A conformal image of the disc, of degree 4

The region is the image of |z| < 1 under f = z + z²/4 + z³/6 + z⁴/16. Bound the lowest eigenvalue λ of the continuum −∇² with a hard wall.

Bounds are rounded outwards (lower ones down, upper ones up). Gaps and percentages come from the printed bounds.

Here f′ = 1 + z/2 + z²/2 + z³/4. As (1 − z)f′ = 1 − z/2 − z³/4 − z⁴/4 has a positive real part, f is close-to-convex and so one-to-one (Kaplan). Pulled back to the disc, with z = r exp(iθ), the problem is −∇²ψ = λ|f′|²ψ. The area is π(1 + 1/8 + 1/12 + 1/64) ≤ 1.22396π, so with j = 2.4048255…, Faber–Krahn gives λ ≥ j²/1.22396 ≥ 4.724. The trial state 1 − r² gives λ ≤ 1/(1/6 + 1/96 + 1/240 + 1/1920) ≤ 5.502. The torsion function solves −∇²w₁ = |f′|² term by term:

source | term of w₁ | ∫source×w₁/π
1 | (1 − r²)/4 | 181/1280
r²/4 | (1 − r⁴)/64 | 0.011995
r⁴/4 | (1 − r⁶)/144 | 0.006065
r⁶/16 | (1 − r⁸)/1024 | 0.000917
r × cos θ | (r − r³)/8 × cos θ | 53/3840
r³/2 × cos θ | (r − r⁵)/48 × cos θ | 9/2560
r⁵/4 × cos θ | (r − r⁷)/192 × cos θ | 0.001068
r² × cos 2θ | (r² − r⁴)/12 × cos 2θ | 23/5760
r⁴/4 × cos 2θ | (r² − r⁶)/128 × cos 2θ | 0.000602
r³/2 × cos 3θ | (r³ − r⁵)/32 × cos 3θ | 1/2560

The last column adds up to m₁ ≤ 0.18376. The disc with the same torsional rigidity πm₁ has a lower level (Kohler-Jobin), so λ ≥ j²/√(8m₁) ≥ 4.7697. Iterate −∇²wₙ₊₁ = |f′|²wₙ exactly, with mₙ = ∫|f′|²wₙ/π and m₀ = area/π. Then wₙ has the energy m₂ₙ₋₁/m₂ₙ, an upper bound, and the variance m₂ₙ₋₂/m₂ₙ − (m₂ₙ₋₁/m₂ₙ)². From below, Payne–Rayner's (∫ψ)² ≥ (4π/λ)∫ψ² gives λ²ⁿ⁺¹ ≥ 4/m₂ₙ, and Temple can use λ₂ ≥ 9.44, twice Faber–Krahn's bound (Krahn–Szegő).

n | m₂ₙ₋₁ | m₂ₙ | variance | Payne–Rayner | Temple | upper | Temple's gap/upper | time so far
1 | 0.1837551 | 0.03685450 | 8.35 | 4.7700 | 3.111 | 4.986 | 38% | 1 ms
2 | 0.007628725 | 0.001587373 | 0.121 | 4.7893 | 4.779 | 4.806 | 0.56% | 7 ms
3 | 0.0003306181 | 6.887415×10⁻⁵ | 0.00435 | 4.7926 | 4.79938 | 4.800323 | 0.020% | 30 ms

The best mixtures of the first two, three and four iterates put λ in [4.788, 4.802], [4.800056, 4.800100] and [4.800094, 4.800095]. Against the last upper bound, Faber–Krahn is 1.6% too low, and Kohler-Jobin 0.63%.